Bounds on ground-state properties from bounds on energies

Example 1: methanesulfenic acid with its C–H6 bond stretched to 1.45 Å, in 6-31G

Methanesulfenic acid (CH₄OS, SMILES CSO), with its C–H6 bond stretched from 1.09 to 1.45 Å. Its nuclei are fixed at these points, in Å:
C −0.004 0.426 −1.392
S 0 −0.61 0.099
O −0.125 0.554 1.274
H4 −0.892 1.049 −1.389
H5 −0.026 −0.26 −2.232
H6 1.197 1.237 −1.438
H7 0.747 0.756 1.632
We keep 20 electrons in 32 localized RHF/6-31G orbitals, and freeze 14 core electrons. Filled in Hartree–Fock: 1 = σ(C–S), 2 = σ(C–H4), 3 = σ(C–H5), 4 = σ(C–H6), 5 = sp(S), 6 = p(S), 7 = σ(S–O), 8 = sp(O), 9 = p(O), 10 = σ(O–H7). Empty: 11 = σ*(C–S), 12 = σ*(C–H4), 13 = σ*(C–H5), 14 = σ*(C–H6), 15 = σ*(S–O), 16 = σ*(O–H7). Outer (empty, and beyond the valence shells): 17–20 = s, px, py, pz on C; 21–24 = s, px, py, pz on S; 25–28 = s, px, py, pz on O; 29 = s on H4; 30 = s on H5; 31 = s on H6; 32 = s on H7.

H is the Hamiltonian in these orbitals, defined by its integrals rounded to doubles, and E₀ is its lowest singlet energy, in this finite basis and not the continuum. Energies are in millihartree, measured from the Hartree–Fock energy, rounded to −512.38844 hartree. Hartree–Fock means the solution that our iterations reach, which need not be the lowest. Bounds are proved, rounding errors included, and other numbers are only computed. The bounds are rounded outwards, and the windows between them come from the printed numbers. A solve can stop short of its optimum, usually by under 0.1 millihartree, so two solves of the same program can differ slightly.

A lower bound L comes from a semidefinite program that writes H − L as a sum of squares, plus terms that vanish at this electron number and spin. The P, Q and G conditions supply the squares O†O in which O is a sum of terms a_p a_q (P), of terms a†_p a†_q (Q), or of terms a†_p a_q and a constant (G). The T2′ condition supplies (C + u)†(C + u) + (C + v)(C + v)†, whose three-body parts cancel. Here C is a sum of cubic terms a†_p a_q a_r, and u and v are sums of single annihilators. We use the doublet part of T2′, in which C has spin ½ and is a sum of terms E_pq a_r, where E_pq = a†_p↑ a_q↑ + a†_p↓ a_q↓. The dual program minimizes the energy over one- and two-electron density matrices that give the vanishing terms a zero mean and no allowed square a negative one. No real state need have these relaxed density matrices.

An upper bound comes from a trial state, for which we try two or more choices of orbitals and starting point, suggested by a rough solve with T2′, and keep the most promising. Apart from the bound, we compute the state's second-order perturbation correction, from a random sample of its terms if there are too many to sum. After the rough solve, each solve starts near the trial state's density matrices or from an earlier solution, so a relaxed value that hardly affects the lower bound can stay too close to the trial state's.

A selected-CI trial state of about 1 million determinants in localized orbitals gives E₀ ≤ −307.79, and second-order perturbation theory would lower its energy by 5.4. P, Q and G give E₀ ≥ −401.99, so the window between the bounds is 94.20 wide. Adding T2′ gives E₀ ≥ −316.02, a window of 8.23.

To bound the mean of an observable A, let E(λ) be the lowest singlet energy of H + λ(A − m), where m is the trial state's mean, rounded. Every lowest singlet of H has E(λ) ≤ E₀ + λ(⟨A⟩ − m), and E₀ ≤ U = −307.79. So a lower bound L on E(λ) gives ⟨A⟩ ≥ m − (U − L)/λ if λ > 0, and ⟨A⟩ ≤ m + (U − L)/|λ| if λ < 0.

If the window is W at λ = 0 and L falls by χλ²/2, the best |λ| is √(2W/χ), which bounds ⟨A⟩ to within √(2Wχ). We estimate χ as 2σ²/Δ, where σ² is the squared norm of (A − m)ψ and Δ is its mean excitation energy, both within the determinants of the trial state ψ. Each solve also gives the relaxed mean of A, and so that of H itself, which is L − λ(relaxed mean of A − m). At the best λ this equals U. So we raise |λ| if it lies below U, and lower |λ| if it lies above. For each sign we stop when it is near U, when the relaxed mean of A is nearly at the end of its range, or after four tries.

Observable 1 is the product S·S′ of the spins in the orbitals (σ(C–H6) ± σ*(C–H6))/√2, which lie mostly at the bond's two ends. Its mean is −0.375 in Hartree–Fock and m = −0.476 in the trial state. The relaxed density matrices give −0.489 with P, Q and G, and −0.475 with T2′. Here σ² = 0.13 and Δ = 1100, so χ ≈ 2.4×10⁻⁴.

With P, Q and G, W ≈ 94, so we start at |λ| = 890 and expect ±0.21.
λ | relaxed mean of A | E(λ) ≥ | ⟨A⟩ | relaxed mean of H − U
890 | −0.645 | −495.12 | ≥ m − 187.33/890 ≥ −0.687 | −37
1200 | −0.669 | −551.49 | ≥ m − 243.70/1200 ≥ −0.680 | −12
−890 | 0.213 | −718.97 | ≤ m + 411.18/890 ≤ −0.014 | 202
−470 | −0.101 | −458.80 | ≤ m + 151.01/470 ≤ −0.154 | 25
−410 | −0.215 | −439.87 | ≤ m + 132.08/410 ≤ −0.153 | −25
−440 | −0.167 | −448.59 | ≤ m + 140.80/440 ≤ −0.156 | −5
So −0.680 ≤ ⟨A⟩ ≤ −0.156.

With T2′, W ≈ 8.2, so we start at |λ| = 260 and expect ±0.063.
λ | relaxed mean of A | E(λ) ≥ | ⟨A⟩ | relaxed mean of H − U
260 | −0.541 | −324.75 | ≥ m − 16.96/260 ≥ −0.542 | −0.1
−260 | −0.393 | −326.60 | ≤ m + 18.81/260 ≤ −0.403 | 2.8
−220 | −0.406 | −323.54 | ≤ m + 15.75/220 ≤ −0.404 | −0.4
So −0.542 ≤ ⟨A⟩ ≤ −0.404.

Observable 2 is the net charge of H7, from intrinsic atomic orbitals (built on a minimal ANO-RCC basis), with any outer orbital counted on its own atom. Its mean is 0.347 in Hartree–Fock and m = 0.330 in the trial state. The relaxed density matrices give 0.318 with P, Q and G, and 0.328 with T2′. Here σ² = 0.37 and Δ = 1200, so χ ≈ 6.2×10⁻⁴.

With P, Q and G, W ≈ 94, so we start at |λ| = 550 and expect ±0.34.
λ | relaxed mean of A | E(λ) ≥ | ⟨A⟩ | relaxed mean of H − U
550 | −0.540 | −605.72 | ≥ m − 297.93/550 ≥ −0.212 | 181
300 | −0.035 | −454.02 | ≥ m − 146.23/300 ≥ −0.158 | −37
360 | −0.139 | −478.96 | ≥ m − 171.17/360 ≥ −0.146 | −2
−550 | 0.671 | −505.14 | ≤ m + 197.35/550 ≤ 0.689 | −10
So −0.146 ≤ ⟨A⟩ ≤ 0.689.

With T2′, W ≈ 8.2, so we start at |λ| = 160 and expect ±0.10.
λ | relaxed mean of A | E(λ) ≥ | ⟨A⟩ | relaxed mean of H − U
160 | 0.172 | −328.45 | ≥ m − 20.66/160 ≥ 0.200 | 4.6
120 | 0.214 | −322.96 | ≥ m − 15.17/120 ≥ 0.203 | −1.2
−160 | 0.457 | −326.34 | ≤ m + 18.55/160 ≤ 0.446 | 1.8
So 0.203 ≤ ⟨A⟩ ≤ 0.446.

Observable 3 is the occupation of σ*(C–H6). Its mean is 0.000 in Hartree–Fock and m = 0.057 in the trial state. The relaxed density matrices give 0.075 with P, Q and G, and 0.061 with T2′. Here σ² = 0.099 and Δ = 1100, so χ ≈ 1.8×10⁻⁴.

With P, Q and G, W ≈ 94, so we start at |λ| = 1000 and expect ±0.18.
λ | relaxed mean of A | E(λ) ≥ | ⟨A⟩ | relaxed mean of H − U
1000 | 0.013 | −429.38 | ≥ m − 121.59/1000 ≥ −0.065 | −78
2600 | 0.004 | −508.64 | ≥ m − 200.85/2600 ≥ −0.021 | −63
4800 | 0.002 | −628.22 | ≥ m − 320.43/4800 ≥ −0.010 | −56
−1000 | 1.916 | −1625.19 | ≤ m + 1317.40/1000 ≤ 1.375 | 542
−350 | 1.126 | −504.69 | ≤ m + 196.90/350 ≤ 0.620 | 177
−200 | 0.271 | −418.32 | ≤ m + 110.53/200 ≤ 0.610 | −68
−270 | 0.571 | −442.59 | ≤ m + 134.80/270 ≤ 0.557 | 4
So −0.010 ≤ ⟨A⟩ ≤ 0.557. The lower end is no news, as A ≥ 0 in any state.

With T2′, W ≈ 8.2, so we start at |λ| = 300 and expect ±0.054.
λ | relaxed mean of A | E(λ) ≥ | ⟨A⟩ | relaxed mean of H − U
300 | 0.026 | −321.31 | ≥ m − 13.52/300 ≥ 0.011 | −4.2
450 | 0.020 | −326.44 | ≥ m − 18.65/450 ≥ 0.015 | −2.0
520 | 0.018 | −329.11 | ≥ m − 21.32/520 ≥ 0.016 | −1.0
−300 | 0.664 | −356.56 | ≤ m + 48.77/300 ≤ 0.220 | 133.3
−63 | 0.079 | −316.79 | ≤ m + 9.00/63 ≤ 0.200 | −7.6
−130 | 0.114 | −319.33 | ≤ m + 11.54/130 ≤ 0.146 | −4.1
−150 | 0.128 | −320.62 | ≤ m + 12.83/150 ≤ 0.143 | −2.2
So 0.016 ≤ ⟨A⟩ ≤ 0.143.

Observable 4 is the number of electrons in the outer orbitals. Its mean is 0.000 in Hartree–Fock and m = 0.086 in the trial state. The relaxed density matrices give 0.145 with P, Q and G, and 0.097 with T2′. Here σ² = 0.14 and Δ = 2800, so χ ≈ 1.0×10⁻⁴.

With P, Q and G, W ≈ 94, so we start at |λ| = 1400 and expect ±0.14.
λ | relaxed mean of A | E(λ) ≥ | ⟨A⟩ | relaxed mean of H − U
1400 | 0.036 | −424.48 | ≥ m − 116.69/1400 ≥ 0.002 | −47
2000 | 0.025 | −457.97 | ≥ m − 150.18/2000 ≥ 0.010 | −28
2400 | 0.021 | −483.16 | ≥ m − 175.37/2400 ≥ 0.012 | −19
−1400 | 13.361 | −7420.10 | ≤ m + 7112.31/1400 ≤ 5.167 | 11473
−140 | 0.190 | −413.07 | ≤ m + 105.28/140 ≤ 0.838 | −91
−360 | 0.364 | −450.87 | ≤ m + 143.08/360 ≤ 0.484 | −43
−470 | 0.809 | −498.51 | ≤ m + 190.72/470 ≤ 0.492 | 149
So 0.012 ≤ ⟨A⟩ ≤ 0.484.

With T2′, W ≈ 8.2, so we start at |λ| = 400 and expect ±0.040.
λ | relaxed mean of A | E(λ) ≥ | ⟨A⟩ | relaxed mean of H − U
400 | 0.060 | −320.13 | ≥ m − 12.34/400 ≥ 0.055 | −1.9
460 | 0.056 | −321.82 | ≥ m − 14.03/460 ≥ 0.055 | −0.2
−400 | 0.248 | −340.80 | ≤ m + 33.01/400 ≤ 0.169 | 31.8
−170 | 0.130 | −320.42 | ≤ m + 12.63/170 ≤ 0.161 | −5.2
−240 | 0.151 | −324.18 | ≤ m + 16.39/240 ≤ 0.155 | −0.8
So 0.055 ≤ ⟨A⟩ ≤ 0.155.

Observable 5 is the number of electrons in the orbitals that Hartree–Fock leaves empty. Its mean is 0.000 in Hartree–Fock and m = 0.298 in the trial state. The relaxed density matrices give 0.464 with P, Q and G, and 0.330 with T2′. Here σ² = 0.57 and Δ = 2100, so χ ≈ 5.4×10⁻⁴.

With P, Q and G, W ≈ 94, so we start at |λ| = 590 and expect ±0.32.
λ | relaxed mean of A | E(λ) ≥ | ⟨A⟩ | relaxed mean of H − U
590 | 0.148 | −428.50 | ≥ m − 120.71/590 ≥ 0.093 | −32
740 | 0.123 | −452.96 | ≥ m − 145.17/740 ≥ 0.101 | −16
−590 | 8.778 | −2516.18 | ≤ m + 2208.39/590 ≤ 4.042 | 2795
−90 | 0.694 | −425.65 | ≤ m + 117.86/90 ≤ 1.608 | −82
−180 | 1.758 | −496.64 | ≤ m + 188.85/180 ≤ 1.348 | 74
−150 | 1.204 | −461.47 | ≤ m + 153.68/150 ≤ 1.323 | −18
So 0.101 ≤ ⟨A⟩ ≤ 1.323.

With T2′, W ≈ 8.2, so we start at |λ| = 170 and expect ±0.094.
λ | relaxed mean of A | E(λ) ≥ | ⟨A⟩ | relaxed mean of H − U
170 | 0.221 | −321.11 | ≥ m − 13.32/170 ≥ 0.219 | −0.2
−170 | 0.758 | −344.36 | ≤ m + 36.57/170 ≤ 0.514 | 41.6
−63 | 0.403 | −320.18 | ≤ m + 12.39/63 ≤ 0.495 | −5.8
−94 | 0.455 | −324.20 | ≤ m + 16.41/94 ≤ 0.473 | −1.7
So 0.219 ≤ ⟨A⟩ ≤ 0.473.

Observable 6 is the bond order, half the occupation of σ(S–O) minus half that of σ*(S–O). Its mean is 1.000 in Hartree–Fock and m = 0.957 in the trial state. The relaxed density matrices give 0.936 with P, Q and G, and 0.953 with T2′. Here σ² = 0.057 and Δ = 1800, so χ ≈ 6.3×10⁻⁵.

With P, Q and G, W ≈ 94, so we start at |λ| = 1700 and expect ±0.11.
λ | relaxed mean of A | E(λ) ≥ | ⟨A⟩ | relaxed mean of H − U
1700 | −0.863 | −2429.19 | ≥ m − 2121.40/1700 ≥ −0.291 | 973
450 | 0.253 | −478.53 | ≥ m − 170.74/450 ≥ 0.577 | 146
270 | 0.828 | −417.64 | ≥ m − 109.85/270 ≥ 0.550 | −75
370 | 0.633 | −438.45 | ≥ m − 130.66/370 ≥ 0.603 | −11
−1700 | 0.987 | −430.05 | ≤ m + 122.26/1700 ≤ 1.029 | −71
−3800 | 0.994 | −501.25 | ≤ m + 193.46/3800 ≤ 1.008 | −53
−6100 | 0.996 | −589.17 | ≤ m + 281.38/6100 ≤ 1.004 | −43
−8400 | 0.998 | −681.16 | ≤ m + 373.37/8400 ≤ 1.002 | −29
So 0.603 ≤ ⟨A⟩ ≤ 1.002. The upper end is no news, as A ≤ 1 in any state.

With T2′, W ≈ 8.2, so we start at |λ| = 510 and expect ±0.032.
λ | relaxed mean of A | E(λ) ≥ | ⟨A⟩ | relaxed mean of H − U
510 | −0.069 | −418.98 | ≥ m − 111.19/510 ≥ 0.738 | 412.1
59 | 0.946 | −316.44 | ≥ m − 8.65/59 ≥ 0.810 | −8.0
170 | 0.926 | −318.60 | ≥ m − 10.81/170 ≥ 0.893 | −5.5
220 | 0.912 | −320.49 | ≥ m − 12.70/220 ≥ 0.899 | −2.8
−510 | 0.977 | −321.39 | ≤ m + 13.60/510 ≤ 0.984 | −3.4
−700 | 0.980 | −325.49 | ≤ m + 17.70/700 ≤ 0.983 | −1.6
So 0.899 ≤ ⟨A⟩ ≤ 0.983.

Example 2: methanediol with its O1–C and C–O3 bonds stretched to 1.60 Å, in the valence orbitals of 6-31G

The definitions and methods carry over from above, with every symbol now referring to this example.

Methanediol (CH₄O₂, SMILES OCO, with its heavy atoms numbered from the left), with its O1–C and C–O3 bonds stretched from 1.39 to 1.60 Å. Its nuclei are fixed at these points, in Å:
O1 1.328 −0.106 −0.278
C 0 0 0.607
O3 −1.328 0.106 −0.278
H4 1.401 0.679 −0.835
H5 0.003 0.897 1.241
H6 −0.003 −0.897 1.241
H7 −1.401 −0.679 −0.835
We keep 20 electrons in 16 localized RHF/6-31G valence orbitals, freeze 6 core electrons and leave out everything beyond the span of the intrinsic atomic orbitals (built on a minimal ANO-RCC basis). Filled in Hartree–Fock: 1 = sp(O1), 2 = p(O1), 3 = σ(O1–C), 4 = σ(O1–H4), 5 = σ(C–O3), 6 = σ(C–H5), 7 = σ(C–H6), 8 = sp(O3), 9 = p(O3), 10 = σ(O3–H7). Empty: 11 = σ*(O1–C), 12 = σ*(O1–H4), 13 = σ*(C–O3), 14 = σ*(C–H5), 15 = σ*(C–H6), 16 = σ*(O3–H7).

Energies are in millihartree, measured from the Hartree–Fock energy, rounded to −189.78093 hartree.

A selected-CI trial state of about 1 million determinants in localized orbitals gives E₀ ≤ −168.80, and second-order perturbation theory would lower its energy by 0.01. P, Q and G give E₀ ≥ −206.53, so the window between the bounds is 37.73 wide. Adding T2′ gives E₀ ≥ −169.97, a window of 1.17.

Every lowest singlet of H has E(λ) ≤ E₀ + λ(⟨A⟩ − m), and E₀ ≤ U = −168.80.

Observable 1 is the kinetic energy of the electrons that aren't frozen, in hartree. Its mean is 40.251 in Hartree–Fock and m = 40.376 in the trial state. The relaxed density matrices give 40.428 with P, Q and G, and 40.379 with T2′. Here σ² = 13 and Δ = 1300, so χ ≈ 0.020.

With P, Q and G, W ≈ 38, so we start at |λ| = 62 and expect ±1.2.
λ | relaxed mean of A | E(λ) ≥ | ⟨A⟩ | relaxed mean of H − U
62 | 39.239 | −240.92 | ≥ m − 72.12/62 ≥ 39.212 | −2
−62 | 41.759 | −250.25 | ≤ m + 81.45/62 ≤ 41.690 | 4
So 39.212 ≤ ⟨A⟩ ≤ 41.690.

With T2′, W ≈ 1.2, so we start at |λ| = 11 and expect ±0.22.
λ | relaxed mean of A | E(λ) ≥ | ⟨A⟩ | relaxed mean of H − U
11 | 40.159 | −171.15 | ≥ m − 2.35/11 ≥ 40.162 | 0.0
−11 | 40.604 | −171.24 | ≤ m + 2.44/11 ≤ 40.598 | 0.1
So 40.162 ≤ ⟨A⟩ ≤ 40.598.

Observable 2 is the bond order, half the occupation of σ(O1–C) minus half that of σ*(O1–C). Its mean is 1.000 in Hartree–Fock and m = 0.950 in the trial state. The relaxed density matrices give 0.940 with P, Q and G, and 0.949 with T2′. Here σ² = 0.078 and Δ = 1400, so χ ≈ 1.1×10⁻⁴.

With P, Q and G, W ≈ 38, so we start at |λ| = 830 and expect ±0.091.
λ | relaxed mean of A | E(λ) ≥ | ⟨A⟩ | relaxed mean of H − U
830 | −0.670 | −685.69 | ≥ m − 516.89/830 ≥ 0.327 | 828
150 | 0.907 | −210.21 | ≥ m − 41.41/150 ≥ 0.673 | −35
330 | 0.804 | −225.41 | ≥ m − 56.61/330 ≥ 0.778 | −8
400 | 0.708 | −238.64 | ≥ m − 69.84/400 ≥ 0.775 | 27
−830 | 0.981 | −221.19 | ≤ m + 52.39/830 ≤ 1.014 | −27
−1600 | 0.989 | −248.70 | ≤ m + 79.90/1600 ≤ 1.000 | −18
−2300 | 0.993 | −277.41 | ≤ m + 108.61/2300 ≤ 0.998 | −10
−2800 | 0.994 | −299.08 | ≤ m + 130.28/2800 ≤ 0.997 | −7
So 0.778 ≤ ⟨A⟩ ≤ 0.997.

With T2′, W ≈ 1.2, so we start at |λ| = 150 and expect ±0.016.
λ | relaxed mean of A | E(λ) ≥ | ⟨A⟩ | relaxed mean of H − U
150 | 0.9213 | −171.89 | ≥ m − 3.09/150 ≥ 0.929 | 1.2
100 | 0.933 | −170.77 | ≥ m − 1.97/100 ≥ 0.930 | −0.3
110 | 0.931 | −170.95 | ≥ m − 2.15/110 ≥ 0.930 | −0.1
−150 | 0.9636 | −171.05 | ≤ m + 2.25/150 ≤ 0.965 | −0.2
So 0.930 ≤ ⟨A⟩ ≤ 0.965.

Observable 3 is the number of electrons in the orbitals that Hartree–Fock leaves empty. Its mean is 0.000 in Hartree–Fock and m = 0.207 in the trial state. The relaxed density matrices give 0.266 with P, Q and G, and 0.212 with T2′. Here σ² = 0.40 and Δ = 1600, so χ ≈ 5.0×10⁻⁴.

With P, Q and G, W ≈ 38, so we start at |λ| = 390 and expect ±0.19.
λ | relaxed mean of A | E(λ) ≥ | ⟨A⟩ | relaxed mean of H − U
390 | 0.113 | −220.11 | ≥ m − 51.31/390 ≥ 0.075 | −15
510 | 0.093 | −232.60 | ≥ m − 63.80/510 ≥ 0.081 | −6
−390 | 2.668 | −491.82 | ≤ m + 323.02/390 ≤ 1.036 | 637
−80 | 0.344 | −214.11 | ≤ m + 45.31/80 ≤ 0.774 | −34
−170 | 0.500 | −232.63 | ≤ m + 63.83/170 ≤ 0.583 | −14
−200 | 0.587 | −242.67 | ≤ m + 73.87/200 ≤ 0.577 | 2
So 0.081 ≤ ⟨A⟩ ≤ 0.577.

With T2′, W ≈ 1.2, so we start at |λ| = 69 and expect ±0.035.
λ | relaxed mean of A | E(λ) ≥ | ⟨A⟩ | relaxed mean of H − U
69 | 0.177 | −170.91 | ≥ m − 2.11/69 ≥ 0.176 | 0.0
−69 | 0.261 | −171.89 | ≤ m + 3.09/69 ≤ 0.252 | 0.6
−55 | 0.249 | −171.22 | ≤ m + 2.42/55 ≤ 0.251 | −0.1
So 0.176 ≤ ⟨A⟩ ≤ 0.251.

Observable 4 is the product S·S′ of the spins in the orbitals (σ(O1–C) ± σ*(O1–C))/√2, which lie mostly at the bond's two ends. Its mean is −0.375 in Hartree–Fock and m = −0.458 in the trial state. The relaxed density matrices give −0.464 with P, Q and G, and −0.457 with T2′. Here σ² = 0.13 and Δ = 1500, so χ ≈ 1.7×10⁻⁴.

With P, Q and G, W ≈ 38, so we start at |λ| = 670 and expect ±0.11.
λ | relaxed mean of A | E(λ) ≥ | ⟨A⟩ | relaxed mean of H − U
670 | −0.576 | −252.14 | ≥ m − 83.34/670 ≥ −0.583 | −4
−670 | −0.221 | −275.51 | ≤ m + 106.71/670 ≤ −0.298 | 52
−420 | −0.330 | −232.07 | ≤ m + 63.27/420 ≤ −0.307 | −10
−470 | −0.315 | −238.78 | ≤ m + 69.98/470 ≤ −0.309 | −3
So −0.583 ≤ ⟨A⟩ ≤ −0.309.

With T2′, W ≈ 1.2, so we start at |λ| = 120 and expect ±0.020.
λ | relaxed mean of A | E(λ) ≥ | ⟨A⟩ | relaxed mean of H − U
120 | −0.481 | −171.32 | ≥ m − 2.52/120 ≥ −0.479 | 0.2
−120 | −0.432 | −171.58 | ≤ m + 2.78/120 ≤ −0.434 | 0.3
−100 | −0.436 | −171.09 | ≤ m + 2.29/100 ≤ −0.435 | −0.1
So −0.479 ≤ ⟨A⟩ ≤ −0.435.

Observable 5 is the net charge of H7, from intrinsic atomic orbitals (built on a minimal ANO-RCC basis), with any outer orbital counted on its own atom. Its mean is 0.342 in Hartree–Fock and m = 0.325 in the trial state. The relaxed density matrices give 0.320 with P, Q and G, and 0.325 with T2′. Here σ² = 0.37 and Δ = 1200, so χ ≈ 6.2×10⁻⁴.

With P, Q and G, W ≈ 38, so we start at |λ| = 350 and expect ±0.22.
λ | relaxed mean of A | E(λ) ≥ | ⟨A⟩ | relaxed mean of H − U
350 | 0.049 | −254.38 | ≥ m − 85.58/350 ≥ 0.080 | 11
310 | 0.082 | −244.00 | ≥ m − 75.20/310 ≥ 0.082 | 0
−350 | 0.539 | −244.93 | ≤ m + 76.13/350 ≤ 0.543 | −1
So 0.082 ≤ ⟨A⟩ ≤ 0.543.

With T2′, W ≈ 1.2, so we start at |λ| = 62 and expect ±0.039.
λ | relaxed mean of A | E(λ) ≥ | ⟨A⟩ | relaxed mean of H − U
62 | 0.280 | −171.37 | ≥ m − 2.57/62 ≥ 0.283 | 0.2
−62 | 0.367 | −171.28 | ≤ m + 2.48/62 ≤ 0.365 | 0.1
So 0.283 ≤ ⟨A⟩ ≤ 0.365.

Observable 6 is the occupation of σ*(O3–H7). Its mean is 0.000 in Hartree–Fock and m = 0.025 in the trial state. The relaxed density matrices give 0.031 with P, Q and G, and 0.026 with T2′. Here σ² = 0.045 and Δ = 1900, so χ ≈ 4.7×10⁻⁵.

With P, Q and G, W ≈ 38, so we start at |λ| = 1300 and expect ±0.060.
λ | relaxed mean of A | E(λ) ≥ | ⟨A⟩ | relaxed mean of H − U
1300 | 0.006 | −221.60 | ≥ m − 52.80/1300 ≥ −0.016 | −28
2800 | 0.003 | −253.26 | ≥ m − 84.46/2800 ≥ −0.006 | −23
4500 | 0.0013 | −292.68 | ≥ m − 123.88/4500 ≥ −0.003 | −17
−1300 | 1.972 | −1463.68 | ≤ m + 1294.88/1300 ≤ 1.022 | 1236
−190 | 0.053 | −209.40 | ≤ m + 40.60/190 ≤ 0.239 | −35
−440 | 0.172 | −226.68 | ≤ m + 57.88/440 ≤ 0.157 | 7
So −0.003 ≤ ⟨A⟩ ≤ 0.157. The lower end is no news, as A ≥ 0 in any state.

With T2′, W ≈ 1.2, so we start at |λ| = 230 and expect ±0.011.
λ | relaxed mean of A | E(λ) ≥ | ⟨A⟩ | relaxed mean of H − U
230 | 0.0170 | −170.93 | ≥ m − 2.13/230 ≥ 0.015 | −0.3
270 | 0.0159 | −171.27 | ≥ m − 2.47/270 ≥ 0.015 | 0.0
−230 | 0.0459 | −172.07 | ≤ m + 3.27/230 ≤ 0.040 | 1.5
−150 | 0.0364 | −170.81 | ≤ m + 2.01/150 ≤ 0.039 | −0.3
−170 | 0.0384 | −171.05 | ≤ m + 2.25/170 ≤ 0.039 | 0.0
So 0.015 ≤ ⟨A⟩ ≤ 0.039.